The hyperfine ground state of a donor with 73 nuclei

A spin 1/2, S₁, has H = Σ A S₁·I (model values, MHz) with 1 × ³¹P (I = 1/2, A = 10), 12 × ²⁹Si (I = 1/2, A = 8), 12 × ²⁹Si (I = 1/2, A = 6), 24 × ²⁹Si (I = 1/2, A = 2) and 24 × ²⁹Si (I = 1/2, A = 1). Bound the lowest energy E₀.

Bounds are rounded outwards (lower ones down, upper ones up), term by term in the sums for δ. Errors come from the printed bounds.

E₀ is at least the sum of the minima of H's parts, and for spins a ≤ b a dot product lies between −a(b+1) and ab. Nucleus by nucleus, E₀ ≥ −10×(1/2)×(1/2 + 1) − 12×8×(1/2)×(1/2 + 1) − 12×6×(1/2)×(1/2 + 1) − 24×2×(1/2)×(1/2 + 1) − 24×1×(1/2)×(1/2 + 1) = −187.5.

Call the groups' total spins S₂ to S₆. A star of bonds has no sign problem, so by Perron–Frobenius the ground state has each at its largest size, K = 1/2 for S₂, 12×1/2 = 6 for S₃, 12×1/2 = 6 for S₄, 24×1/2 = 12 for S₅ and 24×1/2 = 12 for S₆. Lieb–Mattis gives its total spin, S = |1/2 + 6 + 6 + 12 + 12 − 1/2| = 36. The collinear state gives E₀ ≤ −(1/2)×(10×1/2 + 8×6 + 6×6 + 2×12 + 1×12) = −62.5, and group by group E₀ ≥ −10×(1/2)×(1/2 + 1) − 8×(1/2)×(6 + 1) − 6×(1/2)×(6 + 1) − 2×(1/2)×(12 + 1) − 1×(1/2)×(12 + 1) = −76.

Slice the couplings into nested layers, each with one coupling to a sum of spins S(…):
  2 S₁·S₂ ≥ −2×(1/2)×(1/2 + 1) = −1.5
  2 S₁·S(2,3) ≥ −2×(1/2)×(13/2 + 1) = −7.5
  4 S₁·S(2,3,4) ≥ −4×(1/2)×(25/2 + 1) = −27
  S₁·S(2,3,4,5) ≥ −1×(1/2)×(49/2 + 1) = −12.75
  S₁·S(2…6) ≥ −1×(1/2)×(73/2 + 1) = −18.75
So E₀ ≥ −67.5.

For spin 1/2 and A > 0 the ground state has every group up and the central spin down, mixed with single flip-flops. Its energy is −ΣAK/2 − δ, where the secular equation reads δ = Σ A²K/(2ΣAK + 2δ − A). Here 2ΣAK = 250 and A²K = 10²×1/2 = 50, 8²×6 = 384, 6²×6 = 216, 2²×12 = 48, 1²×12 = 12. The right side falls with δ, so upper and lower bounds alternate, starting from half the largest A:
  δ ≤ 5 gives δ ≥ 50/250 + 384/252 + 216/254 + 48/258 + 12/259 ≥ 0.2 + 1.523 + 0.85 + 0.186 + 0.046 = 2.805
  δ ≥ 2.805 gives δ ≤ 50/245.61 + 384/247.61 + 216/249.61 + 48/253.61 + 12/254.61 ≤ 0.204 + 1.551 + 0.866 + 0.19 + 0.048 = 2.859
  δ ≤ 2.859 gives δ ≥ 50/245.718 + 384/247.718 + 216/249.718 + 48/253.718 + 12/254.718 ≥ 0.2034 + 1.5501 + 0.8649 + 0.1891 + 0.0471 = 2.8546
  δ ≥ 2.8546 gives δ ≤ 50/245.7092 + 384/247.7092 + 216/249.7092 + 48/253.7092 + 12/254.7092 ≤ 0.2035 + 1.5503 + 0.8651 + 0.1892 + 0.0472 = 2.8553
So E₀ ≥ −(250/4 + 2.8553) = −65.3553, and E₀ ≤ −65.3546.

From above, couple spins of sizes a and b to c (a ⊗ b → c), step by step. In a coupled state Sᵢ acts as gᵢS(X) (projection theorem), with g = 1 at first. Joining X to Y adds the energy G times the product S(X)·S(Y), where G = Σ A gᵢgⱼ over the bonds between them:
  Align S(2,3,4) to 25/2: g = 1/25 for spin 1/2 and 12/25 for spin 6.
  Align S(5,6) to 24: g = 1/2.
  S₁ with S(2,3,4), 1/2 ⊗ 25/2 → 12: product (156 − 0.75 − 168.75)/2 = −6.75, G = 10×(1/25) + 8×(12/25) + 6×(12/25) = 7.12, energy −48.06; g scales by (0.75 − 6.75)/156 = −1/26 and 27/26.
  S(1,2,3,4) with S(5,6), 12 ⊗ 24 → 36: product (1332 − 156 − 600)/2 = 288, G = 2×(−1/26)×(1/2) + 1×(−1/26)×(1/2) = −3/52, energy −216/13.
So E₀ ≤ −48.06 − 216/13 < −64.675, with S = 36.

Diagonalizing 6 states certifies −65.3550 ≤ E₀ ≤ −65.3549 MHz. Measured from the upper end, and relative to the 2.8549 that it gains below the collinear state, the errors are 4278% for nuclei, 373% for groups, 75% for layers, 0.014% for δ's lower bound on E₀ and 24% for the coupled state. At total Sᶻ = 36, ⟨Sᶻ⟩ ≈ −0.478 for S₁, 0.498 for S₂, 5.988 for S₃, 5.993 for S₄, 11.999 for S₅ and 12.000 for S₆.